Bound states of a network with seven attractive vertices and three leads

The wires are AB, AC, BD, CE, CF, DG, EJ, EN, FI, GH, HK, IJ, JL, KM, LN of length 1. Half-infinite leads start at I, K and M. A continuous ψ has the energy ∫ψ′² + Σαψ(vertex)², with α = −1 at J; α = −1/2 at B, C, H, L, M and N; α = 0 at I; α = 1 at F and K; α = 2 at G; α = 3 at A, D and E. Count the levels λ = −κ² below the continuum, and bound them.

Bounds on λ and κ are rounded outwards (lower ones down, upper ones up), and for the supersolution κ coth κℓ is rounded down and κ/sinh κℓ up. Percentages and factors come from the printed bounds, and are rounded up.

For given vertex values, named after the vertices, the least energy is approached with ψ linear on the wires and nearly constant on the leads:

5A² + 3B²/2 + 5C²/2 + 5D² + 6E² + 3F² + 4G² + 3H²/2 + 2I² + 2J² + 3K² + 3L²/2 + M²/2 + 3N²/2 − 2AB − 2AC − 2BD − 2CE − 2CF − 2DG − 2EJ − 2EN − 2FI − 2GH − 2HK − 2IJ − 2JL − 2KM − 2LN
= (1/2)(M − 2K)² + (K − H)² + (1/2)(H − 2G)² + 2(G − D/2)² + (9/2)(D − 2B/9)² + (23/18)(B − 18A/23)² + (97/23)(A − 23C/97)² + (439/194)(C − 194E/439 − 194F/439)² + (1123/439)(F − 194E/1123 − 439I/1123)² + (1807/1123)(I − 194E/1807 − 1123J/1807)² + (9872/1807)(E − 2001J/9872 − 1807N/9872)² + (11393/9872)(J − 9872L/11393 − 2001N/11393)² + (14435/22786)(L − 26788N/14435)² − (25993/28870)N².

With one negative square, there is exactly one negative level.

Cutting every wire at its midpoint lowers all levels, and forcing ψ = 0 at a vertex's neighbours raises the lowest. Either way, each attractive vertex is left at the centre of a star, whose κ solves one equation.

vertex | cut star | pinned star
B, H, L, N | κ[2 tanh(κ/2)] = 1/2, κ ≤ 0.723 | unbound: Σ1/ℓ = 2 ≥ 1/2
C | κ[3 tanh(κ/2)] = 1/2, κ ≤ 0.586 | unbound: Σ1/ℓ = 3 ≥ 1/2
J | κ[3 tanh(κ/2)] = 1, κ ≤ 0.84 | unbound: Σ1/ℓ = 3 ≥ 1
M | κ[1 + tanh(κ/2)] = 1/2, κ ≤ 0.416 | unbound: Σ1/ℓ = 1 ≥ 1/2

So λ₁ ≥ −0.706. No pinned star binds, though the network does.

For given vertex values, the least energy plus κ²∫ψ² is a quadratic form. Its matrix Q has the diagonal α + κ×(leads) + Σκ coth κℓ and the off-diagonals −κ/sinh κℓ. At κ = 0.34, (κ coth κℓ, κ/sinh κℓ) is (1.038, 0.981) for ℓ = 1. Rounded down and applied to (5, 4, 21, 1, 30, 20, 1, 2, 41, 80, 2, 101, 3, 82), Q gives

A: 5.076×5 − 0.981×(4 + 21) = 0.855
B: 1.576×4 − 0.981×(5 + 1) = 0.418
C: 2.614×21 − 0.981×(5 + 30 + 20) = 0.939
D: 5.076×1 − 0.981×(4 + 1) = 0.171
E: 6.114×30 − 0.981×(21 + 80 + 82) = 3.897
F: 3.076×20 − 0.981×(21 + 41) = 0.698
G: 4.076×1 − 0.981×(1 + 2) = 1.133
H: 1.576×2 − 0.981×(1 + 2) = 0.209
I: 2.416×41 − 0.981×(20 + 80) = 0.956
J: 2.114×80 − 0.981×(30 + 41 + 101) = 0.388
K: 3.416×2 − 0.981×(2 + 3) = 1.927
L: 1.576×101 − 0.981×(80 + 82) = 0.254
M: 0.878×3 − 0.981×2 = 0.672
N: 1.576×82 − 0.981×(30 + 101) = 0.721

Such a positive vector with no negative row (a supersolution) makes Q positive semidefinite, so λ₁ ≥ −0.1156. In general Q has one negative pivot for each level below −κ². Take the pivots from A to N.

At κ = 0.325 they are 5.07, 1.38, 2.39, 4.36, 5.70, 2.64, 3.85, 1.32, 2.03, 1.43, 2.66, 0.896, 0.497, 0.0017, and at 0.324 the negative one is N's −0.0013, so −0.10563 ≤ λ₁ ≤ −0.10497.

Against that upper bound, κ² of the deepest cut star overstates the binding energy by at most a factor of 6.8, and the supersolution, with κ set just above the numerical ground state's, overstates it by at most 11%.

With R the inverse of the zero-energy form's matrix, changing one α by −1/Rᵥᵥ makes that form singular, and a level passes through zero.

vertex | α | Rᵥᵥ | the count becomes
A | 3 | 0.2610 | 2 for α < about −0.831
B | −1/2 | 0.9425 | 2 for α < about −1.56
C | −1/2 | 0.4254 | 2 for α < about −2.85
D | 3 | 0.26876 | 2 for α < about −0.721
E | 3 | −0.06206 | 0 for α ≥ about 19.1
F | 1 | 0.3264 | 2 for α < about −2.06
G | 2 | 0.5672 | 2 for α < about 0.237
H | −1/2 | 4.269 | 2 for α < about −0.734
I | 0 | −0.04005 | 0 for α ≥ about 25.0
J | −1 | −1.482 | 0 for α ≥ about −0.325
K | 1 | 5.269 | 2 for α < about 0.810
L | −1/2 | −2.2465 | 0 for α ≥ about −0.0549
M | −1/2 | 23.08 | 2 for α < about −0.543
N | −1/2 | −1.111 | 0 for α ≥ about 0.400